Temple's bound for H₈⁷⁺ as an uneven chain

Nuclei 1–8, each of charge 1, are fixed on the z axis at 0, 0.75, 1.5, 2, 2.75, 3.25, 4 and 4.75. An electron in ℝ³, at distances r₁, …, r₈ from them, has H = −½Δ − 1/r₁ − … − 1/r₈ in atomic units. We enclose its ground energy E from a trial function's mean ⟨H⟩ and variance σ².

Bounds are rounded outwards (lower ones down, upper ones up), and gaps come from the printed numbers. Each basis's ⟨H⟩ and Eckart's numerator are rounded up, and ρ and Eckart's denominator down.

The point group D∞h makes the sites within {1,8}, {2,7}, {3,6} and {4,5} equivalent. The distances, which the sums use unrounded, are
site | to 1 | to 2 | to 3 | to 4 | to 5 | to 6 | to 7 | to 8 | others' charge/distance, summed | ⟨H⟩ in its 1s orbital
1 | 0 | 0.75 | 1.5 | 2 | 2.75 | 3.25 | 4 | 4.75 | 3.63 | −3.49
2 | 0.75 | 0 | 0.75 | 1.25 | 2 | 2.5 | 3.25 | 4 | 4.92 | −4.20
3 | 1.5 | 0.75 | 0 | 0.5 | 1.25 | 1.75 | 2.5 | 3.25 | 6.08 | −4.67
4 | 2 | 1.25 | 0.5 | 0 | 0.75 | 1.25 | 2 | 2.75 | 6.30 | −4.82

The ground state has no node, so the group leaves it unchanged, and all trial functions below are invariant too. If ρ is at most the next level of that symmetry, then ⟨(H−E)(H−ρ)⟩ ≥ 0, so E ≥ ⟨H⟩ − σ²/(ρ − ⟨H⟩) once ⟨H⟩ < ρ. Birman–Schwinger with N Sturmian shells on each of the 8 sites and a bounded tail certifies these floors under the first three such levels:
N | lowest | second | third | time
2 | −7.56 | −6.50 | −5.52 | 50 ms
4 | −6.25 | −4.70 | −3.28 | 40 ms
6 | −6.07 | −4.33 | −2.84 | 60 ms
8 | −6.03 | −4.24 | −2.80 | 80 ms
12 | −6.02 | −4.21 | −2.78 | 0.2 s
20 | −6.014 | −4.194 | −2.771 | 1.1 s
So take ρ = −4.2.

As a first trial function u, add up
3e^(−3rᵢ²) for i = 2,7;
6e^(−3rᵢ²) for i = 3,6;
2e^(−0.4rᵢ²) + 10e^(−3rᵢ²) for i = 4,5.
With T = −½Δ and V = T − H, normalized u has ⟨T⟩ = 1.82, ⟨V⟩ = 7.73, ‖Tu‖² = 9.00, 2⟨Tu,Vu⟩ = 38.13 and ⟨V²⟩ = 66.67. So ⟨H⟩ is in [−5.92, −5.91] and σ² = ‖Hu‖² − ⟨H⟩² ≈ 9.00 − 38.13 + 66.67 − 34.95, from unrounded integrals, is at most 2.59, which gives E ≥ −5.92 − 2.59/1.71 ≥ −7.44.

Now give each site Gaussians with exponents 0.08×2.5ʲ, j = 0–31 for s, 1–10 for p, 1–6 for d and 2–4 for f, and keep their combinations of that symmetry; the interval integrals take 63 s. Temple uses the Ritz vector, and Lehmann's bound is Temple's maximized over the basis, which grows in j or in angular momentum, whichever gives the smaller σ². The split is the percentage of σ² within 0.06 of a site, from 0.06 to 0.6, and beyond 0.6 (uncertified).
basis | size | ⟨H⟩ | σ² ≤ | split | Temple | Lehmann | its gap/(−E)
s, j≤3 | 16 | −5.876 | 2.61 | 32/54/14 | −7.44 | −7.24 | 23%
s, j≤6 | 28 | −6.010 | 0.988 | 85/15/<1 | −6.56 | −6.51 | 8.3%
s, j≤10 | 44 | −6.0120 | 0.191 | 91/9/<1 | −6.118 | −6.112 | 1.7%
s, j≤15 | 64 | −6.0120 | 0.0346 | 52/45/3 | −6.032 | −6.030 | 0.30%
s, j≤20 | 84 | −6.01204 | 0.0190 | 13/82/5 | −6.0226 | −6.0214 | 0.16%
sp, j≤20 | 124 | −6.01251 | 0.00524 | 39/57/4 | −6.0155 | −6.0150 | 0.041%
spd, j≤20 | 148 | −6.01257 | 0.00186 | 98/1/1 | −6.0136 | −6.0136 | 0.017%
spd, j≤25 | 168 | −6.012572 | 0.000226 | 83/11/6 | −6.01270 | −6.01270 | 0.0021%
spd, j≤31 | 192 | −6.0125720 | 5.56×10⁻⁵ | 30/47/23 | −6.012603 | −6.012598 | 0.00043%
spdf, j≤31 | 204 | −6.0125720 | 5.40×10⁻⁵ | 30/47/23 | −6.012602 | −6.012598 | 0.00043%
In the last row Temple's bound is 5.40×10⁻⁵/1.81 ≈ 3.0×10⁻⁵ under ⟨H⟩, and beats the Sturmian floor −6.014.

Raising the top exponent from 7.3×10⁶ to 7.1×10⁸ divides σ² by 8.2 and lifts Temple's bound by 0.00090, while the unrounded ⟨H⟩ moves by less than 10⁻⁹. A missing cusp costs variance in proportion to (charge × ψ)² at the site. The best ψ has |ψ| = 0.070 at {1,8}, |ψ| = 0.27 at {2,7}, |ψ| = 0.70 at {3,6} and |ψ| = 0.89 at {4,5}, which, counting every site, predicts shares of <1%, 5%, 36% and 58%; within 0.06 of the sites, the row spd, j≤20 has <1%, 6%, 36% and 58%.

Leaving out some of the 204 functions moves the two unrounded bounds as follows:
left out | ⟨H⟩ rises by | Lehmann falls by
j>10 | 8.5×10⁻⁶ | 0.092
exponents up to 0.2 | 2.3×10⁻⁶ | 1.5×10⁻⁵
p | 4.8×10⁻⁵ | 0.0016
d | 3.0×10⁻⁵ | 0.00074
f | 2.8×10⁻⁸ | 4.1×10⁻⁷
those on {1,8} | 8.2×10⁻⁵ | 0.00019
those on {2,7} | 0.0012 | 0.0019
those on {3,6} | 0.0058 | 0.18
those on {4,5} | 0.0096 | 0.032

The second level's floor from N = 2, −6.50, is under E itself and can't serve as ρ. With ρ = −4.7 from N = 4, Temple's last gap would be 4.1×10⁻⁵ in place of 3.0×10⁻⁵. Ignoring symmetry, ρ couldn't exceed the first excited level, about −5.140 (uncertified), which would widen the gap at least 2.0-fold. Lehmann's method with two levels under ρ = −2.78 gives E ≥ −6.012587. Its floor for the second level of this symmetry, with the second Ritz value, puts that level in [−4.192139, −4.192112], which is [1.820433, 1.820475] above E. By Eckart's inequality, at most (⟨H⟩ − E)/(ρ − E) ≤ 1.5×10⁻⁵/1.81 ≤ 8.3×10⁻⁶ of the last Ritz vector's squared norm lies outside the true state. Altogether −6.012587 ≤ E ≤ −6.012572.